Stark shift of 2-aza-1,3-butadiene at 150 kV/cm

Treat 2-aza-1,3-butadiene (SMILES C=CN=C), with the dihedral C–C–N–C near 180°, as a rigid rotor with principal axes a, b and c, ignoring nuclear spin and any torsion or inversion (whose tunnelling can average away a component of a real dipole). Its calculated dipole (B3LYP/def2-SVPD) is 0.42 D along the a axis and 1.4 D along the b axis. With no angular momentum about the field, a state is a function of the field's direction n = (x, y, z) in the frame (a, b, c). In GHz, with its rounded rotational constants, a coupling of 0.5034 per D·kV/cm and L = −i n×∇ on the unit sphere,

H = 48.2 L_x² + 4.85 L_y² + 4.4 L_z² − 32x − 106y.

Bound its lowest eigenvalue E, and how well 150 kV/cm orients the dipole. All claims are about this model, not about experiment.

Bounds, including derived ones and any figure marked "at least", are rounded outwards (lower ones down, upper ones up), and the field term's minimum is rounded down. Gaps and percentages come from the printed bounds.

The field term alone gives E ≥ −110.725. To use the kinetic energy, take Barta's bound E ≥ min Hψ/ψ with ψ = exp(k·n). The linear part of this local energy is (9.25k_x − 32)x + (52.6k_y − 106)y, when k_z = 0, and the rest is −48.2(n×k)_x² − 4.85(n×k)_y² − 4.4(n×k)_z². Cancelling the linear part, with k ≈ (3.46, 2.02, 0), proves E ≥ −254, worse than before. The better choice k = (0.6, 0.9, 0) has

Hψ/ψ ≈ −26.45x − 58.66y − 3.56x² + 4.75xy − 1.58y² − 40.79z².

Add 40.8(x² + y² + z² − 1), which is zero, and complete the squares:

37.24(x + 0.06381y − 0.3552)² + 39.06(y − 0.7292)² + 0.012z² − 66.27.

Done in exact fractions, this gives E ≥ −66.3.

From above, k = (0.9, 1.3, 0) has |⟨n⟩| = coth 2|k| − 1/(2|k|) = 0.68736, with |k| = 1.5811, and energy (0.68736/1.5811)(4.625·0.9² + 26.3·1.3² − 32·0.9 − 106·1.3). Hence E ≤ −51.4.

For a convergent ladder, keep the spherical harmonics up to J, and within the rest replace the field term by its minimum, about −110.725. That lowers H and leaves only shell J + 1 coupled; higher shells lie above 4.4(J + 2)(J + 3) − 110.725. At J = 0 the coupled levels solve E = −32²/[3(−101.5 − E)] − 106²/[3(−58.1 − E)], the rest of shell 1 lies at −57.7, and the bound is the least of all these.

J | lower | Ritz (upper) | gap/|E| | time
0 | −111 | 0 | 207% | 9 ms
1 | −94 | −44 | 93% | 6 ms
2 | −70 | −52 | 34% | 6 ms
3 | −53.97 | −53.55 | 0.78% | 6 ms
4 | −53.709 | −53.689 | 0.037% | 8 ms
5 | −53.69913 | −53.69851 | 0.0012% | 9 ms
6 | −53.698895 | −53.698880 | 2.8×10⁻⁵% | 10 ms
7 | −53.698891 | −53.698890 | 1.9×10⁻⁶% | 10 ms

So the exponentials miss E by 23% from below and 4.3% from above, and the ladder passes them at J = 3 and J = 2. Second-order perturbation theory, −(32²/9.25 + 106²/52.6)/3 = −108.1, is too low by at least 54. Harmonic libration about the field, with quanta 31.22 and 99.36, gives half their sum less 110.725, or −45.44, too high by at least 8.2. Taken alone, the dipole along a gives [−17.210, −17.209] and the dipole along b gives [−47.925, −47.924]; their sum is too low by at least 11.

E is concave in the field, and its slope against the relative field is −√(32² + 106²)⟨cos⟩, for the angle between dipole and field. At 148.5 and 151.5 kV/cm it is at least −52.9331 and −54.4667, against at most −53.6988 midway. So (−52.9331 + 53.6988)/0.01 ≤ √(32² + 106²)⟨cos⟩ ≤ (−53.6988 + 54.4667)/0.01, and for 2-aza-1,3-butadiene ⟨cos⟩ lies in [0.6915, 0.6936]. The last Ritz state has ⟨n⟩ = (0.348, 0.618, 0), uncertified, for a dipole along (0.289, 0.957, 0). The next eigenvalue of this H, 9.25 above E without a field, lies in [−26.96844, −26.96843] by the last row's matrices, which is 26.7304 to 26.7305 above it.

Gaps and ratios use the printed bounds unless stated. Intermediate decimals and uncertified values are each rounded from full precision. The comparisons with E use the table's best bounds, which are tighter than the worked exponentials'.